Onsager's lower bound for Tl⁴⁺

The thallium ion Tl⁴⁺ has 77 electrons and a fixed nucleus, with H = Σᵢ(−½∇ᵢ² − 81/rᵢ) + W (continuum, nonrelativistic, atomic units), where W sums 1/rᵢⱼ over 2926 pairs. Bound its lowest energy E by replacing W with a one-electron potential.

Bounds are rounded outwards (lower ones down, upper ones up). Gaps and percentages come from the printed numbers.

The Hartree–Fock determinant [Xe] 4f¹⁴ 5d⁹ ²D gives E ≤ −18958. Its repulsion, 7100, is a spherical Hartree energy of 7451 less X = 351 for exchange and self-interaction. Dropping W leaves hydrogenic shells with 2, 8, 18, 32 and 17 electrons, so E ≥ −81²(2/2 + 8/8 + 18/18 + 32/32 + 17/50) ≥ −28475.

Smear each electron into a unit cloud ∝ exp(−|x − xᵢ|²/s²). By Newton's theorem two clouds repel by at most 1/rᵢⱼ, and the 77 clouds minus any screening charge σ have positive Coulomb energy, a square that we drop. If σ is a sum of Gaussians with charges q and radii a,

W ≥ Σᵢu(rᵢ) − D,  u(r) = Σq erf(r/√(a² + s²))/r − 1/(√(2π)s),  D = ΣΣqq′/√(π(a² + a′²)).

The electrons are now independent, so E is at least the sum of the 77 lowest levels of −½∇² − 81/r + u, less D. One Gaussian, with q = 59.4, a = 0.23 and s = 0.063, makes u = 59.4 erf(r/√0.056869)/r − 1/(0.063√(2π)) and D = 59.4²/(0.23√(2π)) ≤ 6120.06. Sturm counts bound the levels from below, per electron: 1s² −3006.53, 2s² −555.51, 2p⁶ −552.70, 3s² −135.05, 3p⁶ −130.11, 3d¹⁰ −119.48, 4s² −42.97, 4p⁶ −39.60, 4d¹⁰ −32.55, 5s² −24.75, 5p⁶ −23.42, 4f¹⁴ −22.18, 5d⁹ −20.79, so E ≥ −14022.53 − 6120.06 ≥ −20143.

Mean radii run from 0.019 to 1.3, so let each electron take, at each r, the allowed s that makes u largest. Each row refits the parameters (the first four rows start from the later ones), and its gap is measured from −18958.

Gaussians in σ | total charge | allowed widths | E ≥ | gap | gap/X | seconds
1 | 59.4 | 0.063 | −20143 | 1185 | 3.38 | 0.7
5 | 76.7 | 0.049 | −19687 | 729 | 2.08 | 0.6
4 | 76.8 | 0.03, 0.11 | −19431 | 473 | 1.35 | 0.9
5 | 76.8 | 0.022, 0.052, 0.14 | −19367 | 409 | 1.17 | 0.9
1 | 58 | all | −19919 | 961 | 2.74 | 0.5
2 | 70.2 | all | −19368 | 410 | 1.17 | 0.6
3 | 74.2 | all | −19312 | 354 | 1.01 | 1
4 | 76.6 | all | −19299 | 341 | 0.972 | 1
5 | 76.7 | all | −19297 | 339 | 0.966 | 3

Of the first row's gap, more Gaussians alone remove 38%, free widths alone 19%, and both 71%.

With the single width 0.049, (q, a) = (0.8, 0.05), (5, 0.062), (15.8, 0.12), (33.8, 0.34), (21.3, 0.95) gives D ≤ 7013.27 and, per electron, the lower bounds 1s² −2933.93, 2s² −507.94, 2p⁶ −498.64, 3s² −124.60, 3p⁶ −117.23, 3d¹⁰ −100.42, 4s² −33.50, 4p⁶ −30.00, 4d¹⁰ −22.85, 4f¹⁴ −12.92, 5s² −12.91, 5p⁶ −11.74, 5d⁹ −9.82, so E ≥ −12673.38 − 7013.27 ≥ −19687.

The last row's (q, a) = (1.6, 0.018), (5.8, 0.05), (15.5, 0.13), (32.2, 0.34), (21.6, 0.9) gives D ≤ 7386.86 (the unrounded sum of self-energies near 56.7, 268, 737, 1217, 207 and cross terms near 197, 213, 171, 43.3, 728, 613, 157, 1547, 415, 816). At a few radii, with one term for each Gaussian and the smeared electron's self-energy last, adding the terms as rounded:

r | best s | u(r) | screened charge 81 − ru
0.01 | 0.013 | 76 + 125 + 134 + 107 + 27 − 31 = 438 | 76.6
0.03 | 0.018 | 48 + 111 + 131 + 106 + 27 − 22 = 401 | 69.0
0.1 | 0.038 | 16.0 + 56.6 + 109.1 + 103.3 + 26.9 − 10.5 = 301.4 | 50.9
0.3 | 0.090 | 5.3 + 19.3 + 51.3 + 82.9 + 26.0 − 4.4 = 180.4 | 26.9
1 | 0.31 | 1.60 + 5.80 + 15.50 + 32.13 + 18.63 − 1.29 = 72.37 | 8.6
3 | 1.2 | 0.53 + 1.93 + 5.16 + 10.73 + 7.17 − 0.33 = 25.19 | 5.4

Its lowest levels, beside those of the bare nucleus:

subshell | electrons | −81²/2n² | level ≥ | running sum
1s | 2 | −3281 | −2857.96 | −5715.92
2s | 2 | −820 | −486.20 | −6688.32
2p | 6 | −820 | −469.68 | −9506.40
3s | 2 | −365 | −118.12 | −9742.64
3p | 6 | −365 | −109.97 | −10402.46
3d | 10 | −365 | −94.39 | −11346.36
4s | 2 | −205 | −28.12 | −11402.60
4p | 6 | −205 | −24.46 | −11549.36
4d | 10 | −205 | −17.61 | −11725.46
4f | 14 | −205 | −8.20 | −11840.26
5s | 2 | −131 | −6.33 | −11852.92
5p | 6 | −131 | −5.07 | −11883.34
5d | 9 | −131 | −2.95 | −11909.89

So E ≥ −11909.89 − 7386.86 ≥ −19297, and the gap of 339 is 1.8% of the upper bound's size and 4.8% of the repulsion. Deleting each Gaussian in turn, without refitting, costs 61, 378, 1160, 1677 and 241.

Evaluating each step in the determinant splits the gap (uncertified):

source | first row | last row
smearing | 472 | 147
square: clouds about their spherical mean | 273 | 188
square: that mean minus σ | 341 | 1
the rest: orbital relaxation, mesh and rounding | 99 | 3

The hole energy, u minus the potential of σ, stands in for exchange. Per electron:

orbital | ⟨r⟩ | s there | exchange | hole energy | ratio
1s | 0.019 | 0.015 | −28.4 | −43.0 | 1.5
2s | 0.079 | 0.032 | −11.7 | −20.4 | 1.7
2p | 0.066 | 0.029 | −11.7 | −22.7 | 1.9
3s | 0.20 | 0.064 | −5.93 | −10.8 | 1.8
3p | 0.19 | 0.061 | −5.80 | −11.4 | 2.0
3d | 0.16 | 0.053 | −5.63 | −11.9 | 2.1
4s | 0.43 | 0.12 | −3.14 | −5.67 | 1.8
4p | 0.44 | 0.12 | −2.99 | −5.70 | 1.9
4d | 0.44 | 0.12 | −2.70 | −5.58 | 2.1
4f | 0.46 | 0.13 | −2.22 | −5.22 | 2.4
5s | 0.98 | 0.31 | −1.19 | −2.37 | 2.0
5p | 1.0 | 0.31 | −1.05 | −2.21 | 2.1
5d | 1.3 | 0.42 | −0.744 | −1.77 | 2.4

Summed over the determinant's electrons, hole energies overshoot exchange by 29, 83, 106, 92 and 19 in shells n = 1, 2, 3, 4 and 5. The gap is 134 times the 5d orbital's binding energy, 2.53, far too coarse for ionization energies.